Anharmonic zero-point energy of difluorophosphine

In dimensionless normal coordinates q ∈ ℝ⁶, without rotational and Coriolis terms, model difluorophosphine (SMILES FPF) by H = Σωᵢ(pᵢ² + qᵢ²)/2 + V₃ + V₄ + 0.8Σqᵢ⁶, with pᵢ = −i∂ᵢ. In cm⁻¹, ω₁ = 2286 (P–H stretch), ω₂ = 1014 (bend), ω₃ = 963 (bend), ω₄ = 833 (P–F stretch), ω₅ = 826 (P–F stretch) and ω₆ = 346 (bend), and

V₃ = −230q₁³ − 27q₁²q₂ + 99q₁q₂² − 38q₁q₂q₄ + 118q₁q₃² + 63q₁q₃q₅ − 13q₂³ − 60q₂q₃² + 35q₂q₃q₅ − 28q₃²q₄ + 26q₃²q₆ − 29q₄³ − 18q₄²q₆ − 105q₄q₅² − 11q₆³,
V₄ = 30q₁⁴ − 67q₁²q₂² − 73q₁²q₃² − 23q₁²q₃q₅ − 1.5(q₁²q₅² + q₄²q₆²) + 2.8q₂⁴ + 11q₂²q₃² − 0.42q₂²q₄² + 0.44q₂²q₅² − 1.3q₂²q₆² + 4q₃⁴ − 0.63q₃²q₆² + 1.3q₄⁴ + 12q₄²q₅² + 1.9q₅⁴ − 3.5q₅²q₆² + 0.8q₆⁴.

These are the leading terms, rounded, of a fit to B3LYP/def2-TZVPP gradients, and the sextic wall is added by hand. Bound the lowest eigenvalue E. All claims are about this model, not about experiment.

Bounds, including any figure marked "at least", are rounded outwards (lower ones down, upper ones up), and the threshold for t is rounded up. Widths and percentages come from the printed numbers.

The wall is needed. Without it, the potential along q = t(1, 1, 0, 0, 0, 0) is 1650t² − 171t³ − 34.2t⁴, negative beyond t = 4.89, so a wave packet moved out there has arbitrarily low energy.

The harmonic ground state has energy 3134, plus ¾(30 + 2.8 + 4 + 1.3 + 1.9 + 0.8) + ¼(−67 − 73 − 3 + 11 − 0.42 + 0.44 − 1.3 − 0.63 + 12 − 3.5) = −0.7525 from V₄ and 9 from the wall. So E ≤ 3142.2475. At second order, V₃'s mean slopes lower this by 236.5²/4572 + 63²/2028 + 110²/1666 + 12.5²/692 = 21.68, and its three-quantum states by 9.41 (5.79 from q₁³). The result, 3111.16, is no bound.

For polynomials Wᵢ(q), ‖(∂ᵢ + Wᵢ)ψ‖² ≥ 0 says that pᵢ² ≥ ∂ᵢWᵢ − Wᵢ². So E ≥ L if the potential plus Σωᵢ(∂ᵢWᵢ − Wᵢ²)/2 − L is a sum of squares. A semidefinite program finds W and Gram matrices of sizes 50 and 34, which are then made exact and checked. The slack is the distance from L to the best upper bound, 3111.60, relative to the 30.6 by which the harmonic state lies above that.

terms in Wᵢ | coefficients | L | slack | time
linear | 24 | 1878.6 | 4030% | 1.3 s
linear, and qᵢ², qᵢ³ | 34 | 2808.1 | 992% | 1.1 s
any quadratic (without qᵢ³) | 92 | 2432.3 | 2220% | 1.2 s
cubic in qᵢ and one other mode | 132 | 3073.7 | 124% | 1.3 s
any cubic | 268 | 3105.6 | 20% | 3.4 s

Ritz's method gives E ≤ 3120.73 with up to 2 quanta (28 states), 3111.71 with up to 4 quanta (210 states), 3111.61 with up to 6 quanta (924 states) and 3111.60 with up to 10 quanta (8008 states).

The last certificate's largest terms are

W₁ ≈ 0.988q₁ − 0.1q₁² − 0.074 + 0.021q₃²
W₂ ≈ 0.995q₂ + 0.056q₁q₂ − 0.047 − 0.037q₁²q₂
W₃ ≈ 0.99q₃ + 0.07q₁q₃ − 0.041q₂q₃ − 0.039q₁²q₃
W₄ ≈ 1.001q₄ − 0.084 − 0.041q₅² − 0.034q₄²
W₅ ≈ 1.003q₅ − 0.082q₄q₅ + 0.021q₁q₃ + 0.017q₂q₃
W₆ ≈ 1.006q₆ − 0.031q₆² − 0.021 + 0.013q₃²

To first order, −230q₁³ calls for 3·(−230)/6858 = −0.10 as the coefficient of q₁² in W₁; the optimum has −0.10. The dual program is a relaxation: it minimizes the energy over moments of q that obey just these inequalities. The next table gives the fall in L when one Wᵢ alone is kept linear, and uncertified moments for linear W / cubic W / the best Ritz state.

mode | loss | ⟨q⟩ | ⟨q²⟩ | ⟨q⁴⟩
1 (2286) | 400 | 0.003 / 0.108 / 0.105 | 1.077 / 0.536 / 0.531 | 25.43 / 0.81 / 0.87
2 (1014) | 11 | 0.167 / 0.066 / 0.065 | 1.036 / 0.512 / 0.509 | 20.81 / 0.79 / 0.77
3 (963) | 11 | 0 | 1.083 / 0.510 / 0.507 | 25.65 / 0.79 / 0.77
4 (833) | 17 | 0.100 / 0.130 / 0.128 | 0.629 / 0.519 / 0.515 | 3.14 / 0.80 / 0.80
5 (826) | 2.8 | 0 | 0.666 / 0.503 / 0.500 | 4.83 / 0.75 / 0.75
6 (346) | 5.3 | −0.030 / 0.035 / 0.033 | 0.590 / 0.498 / 0.494 | 1.81 / 0.74 / 0.72

Of the first row's slack, the second row (one-mode terms) removes 75%, and the fourth (those and pairs of modes) 97%. For this model of difluorophosphine, 3105.6 ≤ E ≤ 3111.60, a width of 0.19% of E. The harmonic value 3134 is too high by at least 22, and the second-order one is not excluded. With the wall raised from 0.8, the same methods give [3117, 3130] (width 13) at 2.4 and [3154, 3184] (width 30) at 8.

Gaps and ratios use the printed bounds unless stated. Intermediate decimals and uncertified values are each rounded from full precision, but the second-order result uses the printed terms. The final lower bound is the row 'any cubic', and needs its whole certificate, not just the terms printed.